Glauber dynamics of the three-state Potts model on the sawtooth chain

Every site of the sawtooth chain (each base site has 2 base bonds and 2 slanted bonds; each tip site has 2 slanted bonds) has a colour a, b or c. A configuration's weight has a factor 2/5 per bond with equal colours and 2 per a. At rate 1 each site is redrawn given the rest. Bound the generator's least nonzero decay rate Δ, for all large periodic systems whose length is a multiple of 6 cells.

All bounds and ranges are rounded outwards (lower limits down, upper ones up). The percentage width comes from the printed bounds.

Dobrushin's bound. A one-site difference between two coupled copies heals at rate 1. It spreads to a neighbour no faster than its influence, the total variation by which it changes that neighbour's law. So Δ ≥ 1 − Σ influence. Throughout, outside neighbours are treated as independent, even if shared or adjacent, which only adds cases. A site's law, as one neighbour (the partner) changes, with one row for each value of its odds, up to symmetry:
other neighbours | odds a:b:c without the partner | odds if the partner is a, b, c | influence (decimals rounded up)
base site, base bond (largest only):
base a, slanted aa | 16:125:125 | 32:625:625, 16:50:125, 16:125:50 | 75/191
base a, slanted ab | 8:10:25 | 16:50:125, 8:4:25, 4:5:5 | 165/518
base a, slanted bc | 2:1:1 | 4:5:5, 10:2:5, 10:5:2 | 36/119
base a, slanted bb | 20:4:25 | 8:4:25, 100:8:125, 10:2:5 | 240/629
base b, slanted bb | 250:8:125 | 100:8:125, 1250:16:625, 125:4:25 | 0.3826
base site, slanted bond (largest only):
base aa, slanted a | 16:125:125 | 32:625:625, 16:50:125, 16:125:50 | 75/191
base aa, slanted b | 8:10:25 | 16:50:125, 8:4:25, 4:5:5 | 165/518
base ab, slanted c | 2:1:1 | 4:5:5, 10:2:5, 10:5:2 | 36/119
base ab, slanted b | 20:4:25 | 8:4:25, 100:8:125, 10:2:5 | 240/629
base bb, slanted b | 250:8:125 | 100:8:125, 1250:16:625, 125:4:25 | 0.3826
tip site, slanted bond:
slanted a | 4:5:5 | 8:25:25, 4:2:5, 4:5:2 | 3/11
slanted b | 10:2:5 | 4:2:5, 50:4:25, 5:1:1 | 27/77
Here weighting base and tip sites 3:2 multiplies each term by the neighbour's weight over the site's, and 1 − max(2·75/191 + (4/3)·27/77, 3·75/191) is about −0.25, so it fails.

Pairs. Minus the generator is a sum H of projectors hₓ = 1 − (conditional average over site x), which commute unless adjacent, so H² ≥ H + Σ{h,h′} over bonds. Also {h,h′} ≥ −c(th + h′/t) for any t > 0, with c the two sites' maximal correlation given the rest. The largest distinct values:
bond | their odds without each other | joint weights | c²
base | 16:125:125, 16:125:125 | [[512,10000,10000], [10000,31250,78125], [10000,78125,31250]] | 5625/36481
base | 20:4:25, 20:4:25 | [[400,200,1250], [200,16,250], [1250,250,625]] | 0.142
base | 20:4:25, 250:8:125 | [[5000,400,6250], [2500,32,1250], [15625,500,3125]] | 0.142
base | 250:8:125, 250:8:125 | [[62500,5000,78125], [5000,64,2500], [78125,2500,15625]] | 0.144
slanted | 16:125:125, 4:5:5 | [[128,400,400], [2500,1250,3125], [2500,3125,1250]] | 0.107
slanted | 20:4:25, 10:2:5 | [[200,100,250], [100,8,50], [625,125,125]] | 0.124
slanted | 2:1:1, 10:2:5 | [[40,20,50], [50,4,25], [50,10,10]] | 0.0979
slanted | 250:8:125, 10:2:5 | [[2500,1250,3125], [200,16,100], [3125,625,625]] | 0.127
So c ≤ 75/191 on base bonds and 0.3564 on slanted bonds. Then weighting base and tip sites 5:3 multiplies each term by the neighbour's weight over the site's, and 1 − max(2·75/191 + (6/5)·0.3564, (10/3)·0.3564) is about −0.21, so it fails.

Clusters. A semidefinite program shares the products in H² among the bonds and the connected sets of k sites, so that each set's Σb{h,h′} + Σah is ≥ 0 for every boundary. Then Δ ≥ 1 − Σa, summed over the sets that contain a site.
k | shapes | boundary cases | Δ ≥ (each a constant) | Δ ≥ (each a depends on the neighbours) | unknowns in the latter | seconds
2 | 2 | 85 | fails (≈ −0.21) | fails (≈ −0.023) | 69 | 0.1
3 | 4 | 652 | 0.284 | 0.386 | 342 | 16
Without the positive products of non-neighbours, k = 3 gives 0.379.

Upper bound. Δ ≤ ⟨H²⟩/⟨H⟩ for any test function. Take Σεₓuₓ, with u = 1, 0, 0 on a, b, c and ε having phases in multiples of π/3 whose differences have mean cosine −1 on base bonds and 0 on slanted bonds (averaging over the pattern's symmetric images gives every such bond that mean), of size 4:1 on base and tip sites. With dₓ = hₓuₓ, the ratio is 1 + 2Σ_bonds Re(ε*ε′)⟨dd′⟩/Σ_sites |ε|²⟨d²⟩. Each average lies between its extremes over all boundary conditions of a surrounding patch:
patch | ⟨d²⟩ base | ⟨d²⟩ tip | ⟨dd′⟩ base | ⟨dd′⟩ slanted | Δ ≤
7 sites (0.05 s) | 0.166 to 0.191 | 0.212 to 0.217 | 0.0384 to 0.0472 | 0.0476 to 0.0562 | 0.625
10 sites (0.09 s) | 0.175 to 0.183 | 0.213 to 0.216 | 0.0404 to 0.0449 | 0.0502 to 0.054 | 0.589
12 sites (0.4 s) | 0.177 to 0.182 | 0.2142 to 0.215 | 0.0417 to 0.0434 | 0.0512 to 0.0529 | 0.574
Per cell, the last is 1 + (−32·0.0417)/(16·0.182 + 0.215). So 0.386 ≤ Δ ≤ 0.574, a width of 33% of the upper bound.